BeHe₂⁷⁺ as an isosceles triangle with an apex of 120°: a two-sided bound from Temple's inequality, with the next level bounded by Sturmians

An electron moves around these fixed nuclei, with positions (x, y, z) in bohr:
  1: charge 4 at (−0.08, 0, 0)
  2: charge 2 at (0.32, 0.693, 0)
  3: charge 2 at (0.32, −0.693, 0)
E is the ground-state energy. In atomic units, without the constant repulsion between the nuclei, H = −∇²/2 + V, where V is the sum over the nuclei of −(charge)/(distance from the nucleus). Write Δ for ∇².
A variational calculation with many Gaussians gives E ≈ −13.085 (computed). It guides the search, but the proof does not rely on it. The task is to bound E from both sides, without a basis set. Proved bounds are rounded outwards at each step, and the window comes from the printed bounds.

Let E₁ be the next level among states that are even in y and z, as the lowest one is. On these states (H − E)(H − E₁) ≥ 0, as no level lies between. For a trial state with mean ⟨H⟩ < E₁ and variance σ² = ⟨H²⟩ − ⟨H⟩², that gives
  ⟨H⟩ − σ²/(E₁ − ⟨H⟩) ≤ E ≤ ⟨H⟩ (Temple's inequality).
E₁ may be replaced by a proved lower bound that is still above ⟨H⟩, but not by a variational estimate, which is too high. So first bound E₁ from below.

Let T = (k² − ∇²)/2. By the Birman–Schwinger principle, H has as many levels below −k²/2 as −kT⁻¹V has eigenvalues above k. For one nucleus of charge Z, that operator's eigenvalues are Z/n, and its eigenfunctions are the Sturmians of shell n, which are hydrogen-like orbitals that all have the exponent k. Keep the shells n ≤ N on each nucleus, and raise its other eigenvalues to Z/(N + 1). In the inner product ⟨f|T|g⟩, that gives
  −kT⁻¹V ≤ C + F,
where the number C is the sum of Z/(N + 1) over the nuclei, and F is the sum of Z(1/n − 1/(N + 1)) times the projection on each shell that is kept. F has finite rank, so its eigenvalues are those of a small matrix of the Sturmians' overlaps. These are polynomials times exponentials, such as (1 + kR) exp(−kR) for two 1s Sturmians a distance R apart. If C plus F's second largest eigenvalue on these states is at most k, then E₁ ≥ −k²/2. Each step tries one more shell on each group of nuclei, up to N = 3, and keeps the best if it gains enough. Here are the smallest such k, rounded up, as shells are added, where N is listed for the groups of nuclei {1} and {2, 3}:
  N | size of the matrix | C | k | F's two largest eigenvalues | −k²/2, rounded down
  1, 1 | 2 | 4.000 | 4.98 | 2.034, 0.974 | −12.5
  2, 1 | 4 | 3.333 | 4.51 | 2.717, 1.166 | −10.2 (kept)
  1, 2 | 5 | 3.333 | 4.6 | 2.196, 1.262 | −10.6
  3, 1 | 8 | 3.000 | 4.43 | 3.054, 1.421 | −9.9
  2, 2 | 7 | 2.667 | 4.13 | 2.942, 1.454 | −8.6 (kept)
  3, 2 | 11 | 2.333 | 4.05 | 3.292, 1.710 | −8.3
  2, 3 | 13 | 2.333 | 3.94 | 3.223, 1.600 | −7.8 (kept)
  3, 3 | 17 | 2.000 | 3.87 | 3.577, 1.862 | −7.5 (kept)
At k = 3.87, the condition was verified in interval arithmetic, which proves E₁ ≥ −7.5.

Terms that are alike share a coefficient, and are written as sums:
  Σ is over all the nuclei
  Σ_A is over nucleus 1
  Σ_B is over nuclei 2 and 3
  Σ_K is over the pairs (1, 2) and (1, 3), 0.80 apart
  Σ_L is over the pair (2, 3), 1.4 apart
  Σ_T is over the triple (1, 2, 3)
Inside a sum, a, b and d are the electron's distances from the first, second and third nucleus. So |∇a| = 1 and Δa = 2/a, and c = ∇a·∇b is the cosine of the angle between the directions to the two nuclei. Also r² = x² + y² + z².

Now take ψ = P, with P a combination of Slater-like functions, so that Hψ = VP − ΔP/2. The variance is the mean square of Hψ/ψ − ⟨H⟩, the deviation of the local energy. The tables of regions show where that is large, but do not steer the search. Each round scans a fixed list of functions, with exponents and constants sized from the variational calculation, skipping any that are nearly combinations of those in use. Of the candidates that do not raise ⟨H⟩ too far, it keeps the one that gives the least σ². The others shown are sampled afterwards, favouring a low σ² or ⟨H⟩ but leaving out near-ties with the one kept. These rounds are only computed, and the last state is then treated rigorously.

Using the computed E, draw an exponent at random near 0.9√(−2E), and round it. Start with equal orbitals on all the nuclei, P = Σ(exp(−4.6a)).
Then ⟨H⟩ ≈ −9.68 and σ² ≈ 88. Temple's correction is about 88/2.2 ≈ 40.

Round 1. The variance comes from these regions:
  region | probability | share of σ² | mean deviation there
  within 0.2 of nucleus 1 | 8% | 2% | −3.4
  within 0.2 of nucleus 2 or 3 | 16% | 84% | 14
  in between | 59% | 11% | −2.3
  over 0.5 from every nucleus | 17% | 3% | −3.5
Some of the candidates have these Laplacians:
  f = Σ_K((a + b)² exp(−2.3a − 2.3b)), Δf = Σ_K((4(a + b)/a − 4.6(a + b)²/a + 4(a + b)/b − 4.6(a + b)²/b + 4(1 + c) − 18.4(1 + c)(a + b) + 10.58(1 + c)(a + b)²) exp(−2.3a − 2.3b)).
  f = Σ_B(exp(−6a)), Δf = Σ_B((36 − 12/a) exp(−6a)).
  f = Σ_K(exp(−3.68a − 0.92b)), Δf = Σ_K((−7.36/a − 1.84/b + 0.8464(17 + 8c)) exp(−3.68a − 0.92b)).
  f = Σ_K(b exp(−4.6a)), Δf = Σ_K((2/b − 9.2b/a + 21.16b − 9.2c) exp(−4.6a)).
  f = Σ_K(exp(−4.6a)/(1 + b)), Δf = Σ_K((−9.2/(a(1 + b)) + 21.16/(1 + b) − 2/(b(1 + b)²) + 9.2c/(1 + b)² + 2/(1 + b)³) exp(−4.6a)).
With the coefficients that minimize σ² for each of the 90 candidates, the results include:
  function | its coefficient | ⟨H⟩ | σ²
  Σ_K((a + b)² exp(−2.3a − 2.3b)) | 3.8 | −10.552 | 16.8
  Σ_B(exp(−6a)) | −0.72 | −12.045 | 11.0
  Σ_K(exp(−3.68a − 0.92b)) | 19 | −13.066 | 1.06
  Σ_K(b exp(−4.6a)) | 11 | −12.717 | 8.90
  Σ_K(exp(−4.6a)/(1 + b)) | 18 | −12.888 | 8.24
Keep Σ_K(exp(−3.68a − 0.92b)). Rounded, P = Σ(exp(−4.6a)) + 20 Σ_K(exp(−3.68a − 0.92b)).
Then ⟨H⟩ ≈ −13.07 and σ² ≈ 1.1. Temple's correction is about 1.1/5.6 ≈ 0.20.

Round 2. The variance comes from these regions:
  region | probability | share of σ² | mean deviation there
  within 0.2 of nucleus 1 | 20% | 80% | −0.9
  within 0.2 of nucleus 2 or 3 | 1% | 3% | 0.3
  in between | 62% | 16% | 0.2
  over 0.5 from every nucleus | 17% | 1% | 0.17
Some of the candidates have these Laplacians:
  f = Σ_K((a² − b²) exp(−6a)), Δf = Σ_K((−36a + 12b²/a + 36a² − 36b² + 24bc) exp(−6a)).
  f = x exp(−4.6√(0.3 + r²))/(0.3 + r²), Δf = (−23x/((0.3 + r²)√(0.3 + r²)) − 10x/(0.3 + r²)² + 21.16r²x/(0.3 + r²)² + 23r²x/((0.3 + r²)²√(0.3 + r²)) + 8r²x/(0.3 + r²)³) exp(−4.6√(0.3 + r²)).
  f = Σ_L(exp(−3a − 3b)), Δf = Σ_L((−6/a − 6/b + 18 + 18c) exp(−3a − 3b)).
  f = Σ_A(exp(−4.6a)), Δf = Σ_A((21.16 − 9.2/a) exp(−4.6a)).
  f = Σ_L(exp(−2.3a − 4.6b) + exp(−4.6a − 2.3b)), Δf = Σ_L((−4.6/a − 9.2/b + 5.29(5 + 4c)) exp(−2.3a − 4.6b) + (−9.2/a − 4.6/b + 5.29(5 + 4c)) exp(−4.6a − 2.3b)).
  f = Σ_B(exp(−4.6a)/(0.3 + a)), Δf = Σ_B((−9.2/(a(0.3 + a)) + 21.16/(0.3 + a) − 2/(a(0.3 + a)²) + 9.2/(0.3 + a)² + 2/(0.3 + a)³) exp(−4.6a)).
With the coefficients that minimize σ² for each of the 89 candidates, the results include:
  function | its coefficient | ⟨H⟩ | σ²
  Σ_K((a² − b²) exp(−6a)) | −2.8 | −13.0826 | 0.0673
  x exp(−4.6√(0.3 + r²))/(0.3 + r²) | no gain (meaning under about 1%)
  Σ_L(exp(−3a − 3b)) | −21 | −13.0691 | 0.927
  Σ_A(exp(−4.6a)) | 8.0 | −13.0795 | 0.134
  Σ_L(exp(−2.3a − 4.6b) + exp(−4.6a − 2.3b)) | −10 | −13.0684 | 0.917
  Σ_B(exp(−4.6a)/(0.3 + a)) | −0.12 | −13.0564 | 0.856
Keep Σ_K((a² − b²) exp(−6a)). Rounded, P = Σ(exp(−4.6a)) + 23 Σ_K(exp(−3.68a − 0.92b)) − 2.8 Σ_K((a² − b²) exp(−6a)).
Then ⟨H⟩ ≈ −13.083 and σ² ≈ 0.067. Temple's correction is about 0.067/5.6 ≈ 0.012.

Round 3. The variance comes from these regions:
  region | probability | share of σ² | mean deviation there
  within 0.2 of nucleus 1 | 21% | 12% | 0.02
  within 0.2 of nucleus 2 or 3 | 1% | 16% | −0.5
  in between | 61% | 64% | 0.01
  over 0.5 from every nucleus | 17% | 8% | −0.02
Some of the candidates have these Laplacians:
  f = Σ_L((a − b) exp(−4.6a) + (b − a) exp(−4.6b)), Δf = Σ_L((2/a − 2/b − 18.4 + 9.2b/a + 21.16a − 21.16b + 9.2c) exp(−4.6a) + (−2/a + 2/b − 18.4 + 9.2a/b − 21.16a + 21.16b + 9.2c) exp(−4.6b)).
  f = Σ_K(ab exp(−3a − 3b)), Δf = Σ_K((2a/b + 2b/a − 6a(2 + c) − 6b(2 + c) + 2c + 18ab(1 + c)) exp(−3a − 3b)).
  f = y² exp(−4.6√(0.1 + r²))/(0.1 + r²), Δf = (2/(0.1 + r²) − 32.2y²/((0.1 + r²)√(0.1 + r²)) − 14y²/(0.1 + r²)² + 21.16r²y²/(0.1 + r²)² + 23r²y²/((0.1 + r²)²√(0.1 + r²)) + 8r²y²/(0.1 + r²)³) exp(−4.6√(0.1 + r²)).
  f = Σ_K((b² − a²) exp(−6b)), Δf = Σ_K((12a²/b − 36b − 36a² + 24ac + 36b²) exp(−6b)).
With the coefficients that minimize σ² for each of the 88 candidates, the results include:
  function | its coefficient | ⟨H⟩ | σ²
  Σ_L((a − b) exp(−4.6a) + (b − a) exp(−4.6b)) | 0.38 | −13.0836 | 0.0415
  Σ_K(ab exp(−3a − 3b)) | 5.0 | −13.0832 | 0.0564
  y² exp(−4.6√(0.1 + r²))/(0.1 + r²) | −2.0 | −13.0827 | 0.0468
  Σ_K((b² − a²) exp(−6b)) | 0.44 | −13.0834 | 0.0481
  Σ_B(exp(−4.6a)/(0.3 + a)) | −0.064 | −13.0832 | 0.0548
Keep Σ_L((a − b) exp(−4.6a) + (b − a) exp(−4.6b)). Rounded, P = Σ(exp(−4.6a)) + 9 Σ_K(exp(−3.68a − 0.92b)) − Σ_K((a² − b²) exp(−6a)) + 0.38 Σ_L((a − b) exp(−4.6a) + (b − a) exp(−4.6b)).
Then ⟨H⟩ ≈ −13.0836 and σ² ≈ 0.042. Temple's correction is about 0.042/5.6 ≈ 0.0075.

Round 4. The variance comes from these regions:
  region | probability | share of σ² | mean deviation there
  within 0.2 of nucleus 1 | 21% | 19% | −0.03
  within 0.2 of nucleus 2 or 3 | 1% | 3% | −0.09
  in between | 61% | 67% | 0.01
  over 0.5 from every nucleus | 17% | 11% | 0.02
Some of the candidates have these Laplacians:
  f = Σ_K(exp(−4.6a − 2.3b)), Δf = Σ_K((−9.2/a − 4.6/b + 5.29(5 + 4c)) exp(−4.6a − 2.3b)).
With the coefficients that minimize σ² for each of the 87 candidates, the results include:
  function | its coefficient | ⟨H⟩ | σ²
  Σ_B(exp(−6a)) | no gain
  y² exp(−4.6√(0.1 + r²))/(0.1 + r²) | −0.79 | −13.0842 | 0.0203
  Σ_K(exp(−4.6a − 2.3b)) | −1.4 | −13.0837 | 0.0231
  Σ_T((a + b + d) exp(−1.6a − 1.6b − 1.6d)) | 0.34 | −13.0835 | 0.0402
  Σ_K((b² − a²) exp(−6b)) | no gain
Keep y² exp(−4.6√(0.1 + r²))/(0.1 + r²). Rounded, P = Σ(exp(−4.6a)) + 9 Σ_K(exp(−3.68a − 0.92b)) − 0.96 Σ_K((a² − b²) exp(−6a)) + 0.38 Σ_L((a − b) exp(−4.6a) + (b − a) exp(−4.6b)) − 0.8y² exp(−4.6√(0.1 + r²))/(0.1 + r²).
Then ⟨H⟩ ≈ −13.0842 and σ² ≈ 0.020. Temple's correction is about 0.020/5.6 ≈ 0.0036.
One more round finds a smaller σ², but it is below the search's preset floor on σ², so that state is not kept, and the search stops.

For the last state kept, integration with interval arithmetic on boxes, with separate bounds at the nuclei and far away, gives −13.08432 ≤ ⟨H⟩ ≤ −13.08407 and σ² ≤ 0.0205. Temple's correction is at most 0.0205/5.58 ≤ 0.00368, which proves −13.08800 ≤ E ≤ −13.08407, a window of 0.0039.